Temple and Schur bounds for Fe₄ as a sulfide-bridged cubane

All 4 sites are Fe³⁺ (s = 5/2). H = Σ J Sᵢ·Sⱼ over 6 bonds (model values, cm⁻¹):
J = 450 on 1–4, 2–3, 3–4
J = 400 on 1–2, 1–3, 2–4
Bound E(S), the lowest energy of total spin S, and find the ground state's spin.

Bounds are rounded outwards (lower ones down, upper ones up), and the squared elements w and the terms of Schur's sum are rounded up. Errors and differences come from the printed numbers.

With S(…) summing spins, H is H₀ = 400 S₁·S₃ + 450 S(1,3)·S₄ + 400 S(1,3,4)·S₂ plus V = 50 S₂·S₃. If S(1,3) and S(1,3,4) have spins a and b, H₀ has Kambe's levels ε = −25 a(a+1) + 25 b(b+1) + 200 S(S+1) − 7218.75. Also 50 S₂·S₃ ≥ −50×(5/2)×(5/2 + 1) = −437.5.

By Weyl, a sector's nth level is at least its nth ε − 437.5; ρ is this bound for n = 2. Its first Kambe state has ⟨H⟩ = η ≥ E, where each bond of V adds J × projection factors × the dot product of the groups it joins. V's squared elements w to other states follow from 6j symbols, and only nonzero ones are listed. Temple gives E ≥ η − Σw/(ρ − η) if η < ρ. The Schur complement gives E ≥ L if L < ρ and Σ w/(ε − 437.5 − L) ≤ η − L.

S = 0, 6 multiplets: (a, b) = (5, 5/2) at ε = −7750, (4, 5/2) at −7500, (3, 5/2) at −7300, (2, 5/2) at −7150, …
  η = −7750 + 50×(6/7)×(−35/4) = −8125, and ρ = −7937.5.
  To (4, 5/2) at −7500: w = 50²×275/144 < 4775
  Temple: E ≥ −8125 − 4775/187.5 ≥ −8150.5.
  Schur: L = −8147.8 works, as 4775/210.3 ≤ 22.71 ≤ 22.8.

S = 1, 15 multiplets: (a, b) = (5, 5/2) at ε = −7350, (4, 3/2) at −7225, (5, 7/2) at −7175, (4, 5/2) at −7100, …
  η = −7350 + 50×(6/7)×(−31/4) = −53775/7, between −7682.15 and −7682.14, and ρ = −7662.5.
  To (4, 3/2) at −7225: w = 50²×77/54 < 3565
  To (5, 7/2) at −7175: w = 50²×75/98 < 1914
  To (4, 5/2) at −7100: w = 50²×10571/7056 < 3746
  To (4, 7/2) at −6925: w = 50²×25/2646 < 23.63
  Temple: E ≥ −7682.15 − 9248.63/19.64 ≥ −8153.1, worse than Weyl's −7787.5.
  Schur: L = −7752.8 works, as 3565/90.3 + 1914/140.3 + 3746/215.3 + 23.63/390.3 ≤ 39.48 + 13.65 + 17.4 + 0.07 = 70.6 ≤ 70.65.

Diagonalization certifies −8138.1210 ≤ E(0) ≤ −8138.1209. Errors from that upper end, relative to η − E ≈ −8125 + 8138.1209 = 13.1209, with Schur and Ritz keeping the lowest Kambe states exactly:
  Weyl: ≥ −8187.5 (376%)
  Temple: ≥ −8150.5 (94%)
  1 state: ≥ −8147.8 (74%), ≤ −8125 (100%)
  2 states: ≥ −8138.68 (4.3%), ≤ −8137.32 (6.1%)
  3 states: ≥ −8138.147 (0.20%), ≤ −8138.079 (0.32%)
  5 states: ≥ −8138.1211 (<0.01%), ≤ −8138.1208 (<0.01%)
Second-order perturbation theory, −8125 − 4775/250 ≈ −8144.1, is too low by 46% of η − E.

For other spins Weyl gives E(2) ≥ −6987.5 from (5, 5/2), E(3) ≥ −5787.5 from (5, 5/2), E(4) ≥ −4187.5 from (5, 5/2), and no less for the rest. So S = 0 is lowest, by between −7752.8 + 8138.1209 = 385.3209 and −7682.14 + 8138.121 = 455.981 cm⁻¹.